Exact dimer ground states of a spin-(1, 1, ½, ½) chain with two dimers per cell

Each cell n ∈ ℤ has spins aₙ, bₙ, cₙ and dₙ of lengths 1, 1, ½ and ½ (ħ = 1), in that order. With Tₙ = aₙ + bₙ and Uₙ = cₙ + dₙ,

H = D + λV, D = Σₙ [0.5 Tₙ² + 0.5 Uₙ²], V = Σₙ [cₙ·Tₙ₊₁ + bₙ·Uₙ].

Singlets on these dimers have energy 0. Bracket the range −λ₋ ≤ λ ≤ λ₊ in which no state is lower.

Bounds are rounded outwards (lower ones down, upper ones up), but values after ≈ are rounded to the nearest. Percentages come from the printed bounds.

If C is a spin, or a sum of spins, outside a dimer of total spin T, and has length at most ℓ, then −r T²/2 ≤ C·T ≤ ℓ T²/2, with r = 1 for ℓ = ½ and ℓ + 1 otherwise, the triplet being the worst case. H ≥ 0 as long as each dimer's term in D pays for its terms in λV.

For λ > 0, the terms of V, grouped by dimer, obey cₙ₋₁·Tₙ ≥ −Tₙ²/2 and bₙ·Uₙ ≥ −2 Uₙ²/2, so λ₊ ≥ 1/2. H is also the sum of the translates of

0.5 T₂² + 0.02 U₁² + 0.48 U₂² + λ[c₁·T₂ + 0.02 b₁·U₁ + 0.98 b₂·U₂],

which on b₁…d₂ first turns negative at |λ| = 0.7813 for total spin 0, 0.7806 for 1, 0.7895 for 2 and 1.0284 for 3 (and no sooner for any other), so λ₊ ≥ 0.78.

Any state with ⟨λV⟩ < 0 wins once |λ| > ⟨D⟩/|⟨V⟩|. Trial states that gained little or nothing are left out. As a product state that repeats every two cells, couple a₁ + d₁ (spin 3/2) with b₁ to total spin ½, pointing up, so that ⟨a₁·b₁⟩ = −5/3, ⟨b₁·d₁⟩ = −5/6, ⟨aᶻ₁⟩ = 5/9, ⟨dᶻ₁⟩ = 5/18 and ⟨bᶻ₁⟩ = −1/3; couple a₂ with c₁ to total spin ½, pointing down, so that ⟨c₁·a₂⟩ = −1, ⟨aᶻ₂⟩ = −2/3 and ⟨cᶻ₁⟩ = 1/6; couple b₂ with c₂ + d₂ (spin 1) to a singlet, so that, for example, ⟨b₂·c₂⟩ = −1. Per cell this has ⟨D⟩ = 223/108 and ⟨V⟩ = −35/18, so λ₊ ≤ 223/210 ≈ 1.0619. The best state of a finite run, with singlets elsewhere, gives λ₊ ≤ 1 on a₁…d₁ (total spin 1), 0.9172 on c₁…d₂ (1), 0.8641 on a₁…d₂ (1) and 0.8508 on c₁…d₃ (1). Matrix-product states of bond dimension χ give λ₊ ≤ 1.6038/1.9248 ≤ 0.8333 (χ = 4), 1.4784/1.8384 ≤ 0.8042 (χ = 8) and 1.4084/1.7557 ≤ 0.8022 (χ = 16). The shares printed above for b₁…d₂ are rounded, so its optimized bound below is higher. Sharing each term among its copies in a cluster, equally or optimally, gives these lower bounds on λ₊:

best cluster tried of each length | equal shares | optimized | short of 0.8022 by | time
b₁…b₂ | 0.4999 | 0.4999 | 38% | 0.04 s
c₁…d₂ | 0.603 | 0.781 | 2.6% | 0.05 s
b₁…d₂ | 0.4999 | 0.781 | 2.6% | 0.08 s
a₁…d₂ | 0.687 | 0.788 | 1.8% | 0.3 s
d₁…d₃ | 0.687 | 0.788 | 1.8% | 0.7 s
c₁…d₃ | 0.666 | 0.7931 | 1.1% | 3 s

So 0.7931 ≤ λ₊ ≤ 0.8022. The lower bound comes from the row c₁…d₃, and the upper from the state with χ = 16, by separate certificates that are not printed.

For λ < 0, the terms of −V, grouped by dimer, obey −cₙ₋₁·Tₙ ≥ −(1/2) Tₙ²/2 and −bₙ·Uₙ ≥ −Uₙ²/2, so λ₋ ≥ 1.

As a product state that repeats every cell, couple b₁ + d₁ (spin 3/2) with a₁ to total spin ½, pointing up, so that ⟨a₁·b₁⟩ = −5/3, ⟨a₁·d₁⟩ = −5/6, ⟨bᶻ₁⟩ = 5/9, ⟨dᶻ₁⟩ = 5/18 and ⟨aᶻ₁⟩ = −1/3; point c₁ up. Per cell this has ⟨D⟩ = 11/9 and ⟨V⟩ = 8/9, so λ₋ ≤ 11/8 ≈ 1.3750. Finite runs give λ₋ ≤ 1.2994 on c₁…d₂ (total spin 1), 1.2547 on a₁…d₂ (1) and 1.2444 on c₁…d₃ (1). Matrix-product states give λ₋ ≤ 1.3896/1.1256 ≤ 1.2346 (χ = 4) and 1.3634/1.1129 ≤ 1.2251 (χ = 8). Clusters give these lower bounds on λ₋:

best cluster tried of each length | equal shares | optimized | short of 1.2251 by | time
b₁…b₂ | 0.9999 | 0.9999 | 18% | 0.03 s
c₁…d₂ | 0.795 | 1.207 | 1.5% | 0.03 s
b₁…d₂ | 0.9999 | 1.207 | 1.5% | 0.06 s
c₁…b₃ | 0.680 | 1.210 | 1.2% | 0.1 s
b₁…b₃ | 0.9999 | 1.210 | 1.2% | 1 s
c₁…d₃ | 0.932 | 1.2165 | 0.70% | 3 s

So 1.2165 ≤ λ₋ ≤ 1.2251. The lower bound comes from the row c₁…d₃, and the upper from the state with χ = 8, by separate certificates that are not printed.